An electron in a layer with an electric field and a Robin wall: local-energy bounds

In effective atomic units, H = −½ d²/dz² + 20z acts in the 1D continuum region 0 < z < 1, with ∂ψ/∂z = −0.25ψ at z = 0 and ψ = 0 at z = 1. The electric force is 20, towards the left wall. Bound E, the lowest level, from both sides.

Bounds, including intermediate ones, are rounded outwards (lower ones down, upper ones up). Gaps and shortfalls come from the printed numbers.

Since 20z ≥ 0, and the lowest level without it is at least 0.9705, E ≥ 0.9705.

Put z = x and write ψ = f(x). On 0 < x < 1,
  Hf = [−f″ + 40x f]/2.
The boundary conditions are f′(0) = −(1/4)f(0) and f(1) = 0. If f > 0 inside, E lies between the extremes of the local energy e = Hf/f (Barta). For e to stay finite, f needs f″(1) = 0.

For f = a₀ + a₁x + a₂x² + a₃x³ that means a₀ + 4a₁ = 0, a₀ + a₁ + a₂ + a₃ = 0 and a₂ + 3a₃ = 0, so f = 8 − 2x − 9x² + 3x³ = (1 − x)(8 + 6x − 3x²). Then e = (9 + 160x + 120x² − 60x³)/(8 + 6x − 3x²), which is least at x = 0 and greatest at x = 1, so 1.125 ≤ E ≤ 229/11.

Degree 4 allows:
  f = (1 − x)(4 + 3x − 12x² + 7x³) = 4 − x − 15x² + 19x³ − 7x⁴,
  f′ = −1 − 30x + 57x² − 28x³,
  f″ = −30 + 114x − 84x²,
  2·Hf = 30 + 46x + 44x² − 600x³ + 760x⁴ − 280x⁵,
  e = (15 + 38x + 60x² − 240x³ + 140x⁴)/(4 + 3x − 12x² + 7x³).
Expand both polynomials in x^j(1 − x)^(4 − j):
j | numerator | denominator | ratio
0 | 15 | 4 | 3.75
1 | 98 | 19 | 5.16
2 | 264 | 21 | 12.57
3 | 54 | 8 | 6.75
4 | 13 | 2 | 6.50
The denominators are positive, so f has no other zero and e is a weighted mean of the ratios. Rows 0 and 2, rounded outwards, prove 3.75 ≤ E ≤ 12.58. Subdivision sharpens that to 3.75 ≤ E ≤ 8.62, with e least at x = 0.

Degree 8 does better:
  f = (1 − x)(12 + 9x − 57x² + 32x³ + 65x⁴ − 101x⁵ + 54x⁶ − 10x⁷) = 12 − 3x − 66x² + 89x³ + 33x⁴ − 166x⁵ + 155x⁶ − 64x⁷ + 10x⁸,
  f′ = −3 − 132x + 267x² + 132x³ − 830x⁴ + 930x⁵ − 448x⁶ + 80x⁷,
  f″ = −132 + 534x + 396x² − 3320x³ + 4650x⁴ − 2688x⁵ + 560x⁶,
  2·Hf = 132 − 54x − 516x² + 680x³ − 1090x⁴ + 4008x⁵ − 7200x⁶ + 6200x⁷ − 2560x⁸ + 400x⁹,
  e = (66 + 39x − 219x² + 121x³ − 424x⁴ + 1580x⁵ − 2020x⁶ + 1080x⁷ − 200x⁸)/(12 + 9x − 57x² + 32x³ + 65x⁴ − 101x⁵ + 54x⁶ − 10x⁷).
Expand both polynomials in x^j(1 − x)^(8 − j):
j | numerator | denominator | ratio
0 | 66 | 12 | 5.500
1 | 567 | 105 | 5.400
2 | 1902 | 342 | 5.561
3 | 3322 | 551 | 6.029
4 | 2881 | 525 | 5.488
5 | 1775 | 326 | 5.445
6 | 768 | 131 | 5.863
7 | 176 | 32 | 5.500
8 | 23 | 4 | 5.750
Rows 1 and 3, rounded outwards, prove 5.400 ≤ E ≤ 6.030. Subdivision sharpens that to 5.474 ≤ E ≤ 5.750, with e least near x = 0.06.

The next level is Δ ≈ 15.3 higher. Polynomials fitted to flatten e about a numerical solution's energy, checked exactly, give:
degree | lower | upper | gap/Δ | seconds
5 | 4.7 | 6.4 | 0.11 | 0.009
7 | 5.44 | 5.67 | 0.015 | 0.01
9 | 5.535 | 5.548 | 8.5e-4 | 0.02
11 | 5.54119 | 5.54157 | 2.5e-5 | 0.02
14 | 5.5413819 | 5.5413839 | 1.3e-7 | 0.03

At E ≈ 5.541 the eigenfunction's series begins 1 − 0.25x − 5.54x² + 7.13x³ + 4.28x⁴ − 15.0x⁵, and f/12 begins 1 − 0.25x − 5.5x² + 7.42x³ + 2.75x⁴ − 13.8x⁵. The printed f of degree 8 has ⟨z⟩ ≈ 0.1901, against 0.1890 for the eigenfunction (both uncertified). Its bounds are 0.018 Δ apart, while its mean energy is only 1.5e-5 Δ above E (from unrounded values). The comparison bound falls short of the best upper bound by 0.30 Δ (potential's minimum).

The lowest level of H + gz is concave in g, with slope ⟨z⟩. Local-energy bounds put it above 5.560272 at g = 0.1, above 5.522466 at g = −0.1 and below 5.541383 at g = 0. The two chords give 0.18889 ≤ ⟨z⟩ ≤ 0.18917.